Contact forces on a line: energy bounds for AAAABBB with masses 6 : 1

Particles on a continuous line, at zero total momentum, have H = Σpᵢ²/2mᵢ − Σgᵢⱼ δ(xᵢ − xⱼ), with ħ = 1, masses m_A = 6 and m_B = 1, and couplings g_AA = 3, g_AB = 2 and g_BB = 1. Like particles are bosons. Bound the bottom E of the spectrum of AAAABBB, and test its stability.

Bounds given as decimals are rounded outwards (lower ones down, upper ones up), and decimal values of ε down. Percentages come from the printed numbers.

Pairs. If the kinetic energy is shared out as Σaᵢⱼpᵢⱼ², with pᵢⱼ conjugate to xᵢ − xⱼ, each attractive pair contributes at least −g²/4a. With μ the reduced mass, the naive a = 1/(12μ) drops the pairs' overall motion, and Hall and Post's a = (mᵢ + mⱼ)/(2μΣm) does not. Their optimized version also mixes spectators' momenta into each pᵢⱼ (particles are numbered alphabetically). Percentages are gaps to the best upper bound, relative to its size.
The attractive pairs AA, AB and BB get a = (1/36, 7/72, 1/6) and E ≥ 6 × (−81) + 12 × (−72/7) + 3 × (−3/2) = −8595/14 (182%), or a = (2/27, 49/324, 2/27) and E ≥ 6 × (−243/8) + 12 × (−324/49) + 3 × (−27/8) ≥ −271.8 (25%). With p₁₂ = (p₁ − p₂)/2, p₁₅ = (p₁ − p₅)/2 + (21/50)(p₂ + p₃ + p₄) + (2/5)(p₆ + p₇) and p₅₆ = (p₅ − p₆)/2, the shares can be a = (0.080738, 0.13516, 0.082756), rounded down, and E ≥ −265.1 (22%).

Orderings. Cut space into the orderings of the particles, and split each contact's g into shares y and y′ for the two orderings that meet there. In one ordering, give the particles numbers u that step up by y from left to right. Completing the squares |∂ᵢΨ + 2mᵢuᵢΨ|², with Σmu shifted to 0, absorbs those shares and leaves the energy ε = −2[Σmu² − (Σmu)²/Σm], so E ≥ min ε. One choice is y = g/2. Another is Barta's, 2mᵢuᵢ = −∂ᵢ ln ψ for ψ = exp(−Σκᵢⱼ|xᵢ − xⱼ|) with κ = μg, and then ε is ψ's local energy. Mirror images are counted together.
Here κ = 9 (AA), 12/7 (AB) and 1/2 (BB).
ordering | ε for y = g/2 | 2mu from ψ | its ε
AAAABBB | −211 | −225/7, −99/7, 27/7, 153/7, 41/7, 48/7, 55/7 | −10552/49
AAABABB | −670/3 | −225/7, −99/7, 27/7, 17/7, 177/7, 48/7, 55/7 | −10516/49
AAABBAB | −715/3 | −225/7, −99/7, 27/7, 17/7, 24/7, 201/7, 55/7 | −10408/49
AAABBBA | −256 | −225/7, −99/7, 27/7, 17/7, 24/7, 31/7, 225/7 | −10228/49
AABAABB | −679/3 | −225/7, −99/7, −1, 51/7, 177/7, 48/7, 55/7 | −10552/49
AABABAB | −241 | −225/7, −99/7, −1, 51/7, 24/7, 201/7, 55/7 | −1492/7
AABABBA | −775/3 | −225/7, −99/7, −1, 51/7, 24/7, 31/7, 225/7 | −10264/49
AABBAAB | −739/3 | −225/7, −99/7, −1, 0, 75/7, 201/7, 55/7 | −10408/49
AABBABA | −790/3 | −225/7, −99/7, −1, 0, 75/7, 31/7, 225/7 | −10228/49
AABBBAA | −271 | −225/7, −99/7, −1, 0, 1, 99/7, 225/7 | −10120/49
ABAAABB | −220 | −225/7, −31/7, −75/7, 51/7, 177/7, 48/7, 55/7 | −10660/49
ABAABAB | −703/3 | −225/7, −31/7, −75/7, 51/7, 24/7, 201/7, 55/7 | −10552/49
ABAABBA | −754/3 | −225/7, −31/7, −75/7, 51/7, 24/7, 31/7, 225/7 | −10372/49
ABABAAB | −718/3 | −225/7, −31/7, −75/7, 0, 75/7, 201/7, 55/7 | −10516/49
ABABABA | −256 | −225/7, −31/7, −75/7, 0, 75/7, 31/7, 225/7 | −10336/49
ABBAAAB | −235 | −225/7, −31/7, −24/7, −51/7, 75/7, 201/7, 55/7 | −10552/49
BAAAABB | −613/3 | −55/7, −201/7, −75/7, 51/7, 177/7, 48/7, 55/7 | −10840/49
BAAABAB | −655/3 | −55/7, −201/7, −75/7, 51/7, 24/7, 201/7, 55/7 | −10732/49
BAABAAB | −223 | −55/7, −201/7, −75/7, 0, 75/7, 201/7, 55/7 | −1528/7
Halving is limited by AABBBAA, where u = (0, 3/2, 5/2, 3, 7/2, 9/2, 6) and E ≥ −2[757/2 − 81²/27] = −271 (25%). Barta's choice is limited by BAAAABB, and gives E ≥ −10840/49 (1.7%).

Best shares. Maximizing min ε, with y + y′ ≥ g at each contact, is a convex problem, whose solution is rounded here. The last column compares its multipliers with the orderings' probabilities in the best one-term trial state shown below, each rounded so that they add up to 1.
ordering | y | ε | probability
AAAABBB | 1.5, 1.5, 1.5, 1.16, 0.5, 0.5 | −217.6 | 0.125 / 0.129
AAABABB | 1.5, 1.5, 0.982, 0.84, 1.307, 0.5 | −217.6 | 0.065 / 0.066
AAABBAB | 1.5, 1.5, 0.956, 0.5, 0.693, 1.449 | −217.6 | 0.026 / 0.027
AAABBBA | 1.5, 1.5, 0.93, 0.5, 0.5, 0.551 | −217.6 | 0.006 / 0.007
AABAABB | 1.5, 0.799, 1.018, 1.5, 1.305, 0.5 | −217.7 | 0.058 / 0.059
AABABAB | 1.5, 0.775, 1.044, 1.127, 0.695, 1.447 | −217.6 | 0.023 / 0.024
AABABBA | 1.5, 0.751, 1.07, 1.095, 0.5, 0.553 | −217.5 | 0.005 / 0.006
AABBAAB | 1.5, 0.769, 0.5, 0.873, 1.5, 1.445 | −217.6 | 0.019 / 0.020
AABBABA | 1.5, 0.744, 0.5, 0.905, 1.263, 0.555 | −217.7 | 0.005 / 0.005
AABBBAA | 1.5, 0.737, 0.5, 0.5, 0.737, 1.5 | −217.6 | 0.002 / 0.002
ABAAABB | 0.611, 1.201, 1.5, 1.5, 1.298, 0.5 | −217.6 | 0.074 / 0.075
ABAABAB | 0.59, 1.225, 1.5, 1.119, 0.702, 1.442 | −217.7 | 0.030 / 0.030
ABAABBA | 0.567, 1.249, 1.5, 1.088, 0.5, 0.558 | −217.6 | 0.007 / 0.007
ABABAAB | 0.583, 1.231, 0.94, 0.881, 1.5, 1.439 | −217.6 | 0.025 / 0.026
ABABABA | 0.561, 1.256, 0.912, 0.912, 1.256, 0.561 | −217.6 | 0.003 / 0.003
ABBAAAB | 0.581, 0.5, 1.06, 1.5, 1.5, 1.433 | −217.6 | 0.029 / 0.030
BAAAABB | 1.389, 1.5, 1.5, 1.5, 1.273, 0.5 | −217.6 | 0.319 / 0.308
BAAABAB | 1.41, 1.5, 1.5, 1.092, 0.727, 1.419 | −217.6 | 0.126 / 0.124
BAABAAB | 1.417, 1.5, 0.908, 0.908, 1.5, 1.417 | −217.5 | 0.053 / 0.052
So E ≥ −217.7, and with six decimals in y, E ≥ −217.551 (0.011%, 0.2 s).

Upper bounds. The state exp(−Σ c × gap between neighbours) is continuous if each rate c depends only on the two groups that the gap separates, and an ordering then has weight Π1/c, as does its mirror image.
Barta's ψ has c = 225/7 (A|AAABBB), 55/7 (B|AAAABB), 324/7 (AA|AABBB), 256/7 (AB|AAABB), 103/7 (BB|AAAAB), 297/7 (AAA|ABBB), 331/7 (AAB|AABB), 40 (ABB|AAAB) and 144/7 (BBB|AAAA), and the weighted mean of its ε gives E ≤ −217.5. A sum of six such terms gives −217.527 (0.5 s).

Result. The same method bounds the fragments, whose energies are the break-up thresholds. For the whole cluster, −217.551 ≤ E ≤ −217.527. The thresholds obey E(AAAABB) ≥ −186.322, E(AAAAB) + E(BB) ≥ −159.137, E(AAAA) + E(BBB) ≥ −136.000 and E(AAABBB) ≥ −103.382, and the rest are no lower than the last, so AAAABBB is stable by at least 31.